Quantum Max Cut on a 4-regular graph with 9 vertices and 18 edges

On 9 qubits, hᵢⱼ = (1 − SWAPᵢⱼ)/2 projects on a singlet. Bound the top eigenvalue λ of Σ hᵢⱼ over the 18 edges 1–2, 1–3, 1–6, 1–8, 2–3, 2–5, 2–9, 3–4, 3–7, 4–5, 4–7, 4–9, 5–6, 5–8, 6–7, 6–9, 7–8, 8–9.

Bounds are rounded outwards (lower ones down, upper ones up). Percentages come from the printed bounds, and the share of λ that the cut achieves is rounded down.

Any state's score bounds λ from below. A maximum cut, {1,3,5,7,9} | {2,4,6,8}, misses 1–3, 3–7, and scores 16/2 as a product state. Singlets on the matching 1–8, 2–9, 3–7, 4–5 leave 1/4 on the other edges, and score 4 + 14/4 = 7.5.

From above, a star of d edges has Σh ≤ (d+1)/2, so the positive parts of 2⟨h⟩ − 1 form a fractional matching. Its dual, yᵢ + yⱼ ≥ 1 with y = 1/2 on every vertex, gives λ ≤ (18 + 4.5)/2 = 11.25.

Squares of Hermitian operators are nonnegative, and expand by h² = h and {hᵢⱼ, hᵢₖ} = (hᵢⱼ + hᵢₖ − hⱼₖ)/2. Images are under the 16 symmetries generated by (6 8), (1 2)(4 7)(5 6)(8 9) and (1 7)(2 4).
  (6 − h₁₂ − 2h₁₃ − 3(h₁₆ + h₁₈))² = 36 − 7h₁₂ − 13h₁₃ − 18(h₁₆ + h₁₈) − h₂₃ − 1.5(h₂₆ + h₂₈) − 3(h₃₆ + h₃₈) − 4.5h₆₈, weight 2, 4 images
  (4 − 2(h₁₆ + h₆₇) − (h₅₆ + h₆₉))² = 16 − 8(h₁₆ + h₆₇) − 4.5(h₅₆ + h₆₉) − (h₁₅ + h₁₉ + h₅₇ + h₇₉) − 2h₁₇ − 0.5h₅₉, weight 35, 4 images
  (3 − 2(h₁₂ + h₁₃ + h₂₃))² = 9 − 6(h₁₂ + h₁₃ + h₂₃), weight 48, 2 images
The weighted sum is ≥ 0, with constant 4×2×36 + 4×35×16 + 2×48×9 = 3392. Dropping non-edges, each coefficient of −h should reach 316:
  1–2, 4–7: 2×2×7 + 48×6 = 316
  1–3, 2–3, 3–4, 3–7: 2×13 + 2×1 + 48×6 = 316
  8 edges like 1–6: 2×18 + 35×8 = 316
  5–6, 5–8, 6–9, 8–9: 2×35×4.5 = 315, short by 1 each
Since h ≤ 1, λ ≤ (3392 + 4)/316 < 10.7469.

Diagonalization certifies 10.02203 ≤ λ ≤ 10.02204. Measured from the lower end, the stars are 12% off and these squares 7.2%. At level k of a hierarchy, a semidefinite program finds the best sum of squares of degree-k polynomials in Paulis or swaps:
  Pauli level 1 (9 moments): λ ≤ 15.4452, 54% off
  swap level 1 (62 moments): λ ≤ 10.2232, 2.0% off
  Pauli level 2 (62 moments): λ ≤ 10.1569, 1.3% off
  swap level 1 plus products of two edges (184 moments, 0.4 s): λ ≤ 10.02204, <0.001% off

Uncertified ⟨h⟩ at swap level 1 (in brackets, the top eigenstate), for one edge of each symmetry class: 0.53 (0.65) on 1–2, 0.43 (0.32) on 1–3, 0.65 (0.64) on 1–6, 0.57 (0.57) on 5–6. The relaxation puts 12.229 on the 36 pairs within {1…9}, where a total spin ≥ 1/2 allows (9 − 1)(9 + 3)/8 = 12. That constraint alone gives 10.0815, closing 70% of the gap.

Total spin 9/2 scores 0. For each lower total spin S, the top eigenvalue, and its bound from swap level 1 with ⟨hS²⟩ = S(S+1)⟨h⟩ imposed:
  S = 7/2, irrep [8,1], dimension 9 − 1 = 8: x/2 ≈ 3.781, where x² − 11x + 26 = 0; bound 3.781
  S = 5/2, irrep [7,2], dimension 36 − 9 = 27: x/2 ≈ 6.707, where x³ − 26x² + 207x − 512 = 0; bound 6.747
  S = 3/2, irrep [6,3], dimension 84 − 36 = 48: 8.796; bound 8.859
  S = 1/2, irrep [5,4], dimension 126 − 84 = 42: 10.022; bound 10.081
Only S = 1/2 has a bound reaching λ.

By the printed squares alone, the cut achieves 8/10.7469 ≥ 74.4% of λ. With an integral matching the star formula would read (18 + 4)/2 = 11, and the squares prove that too.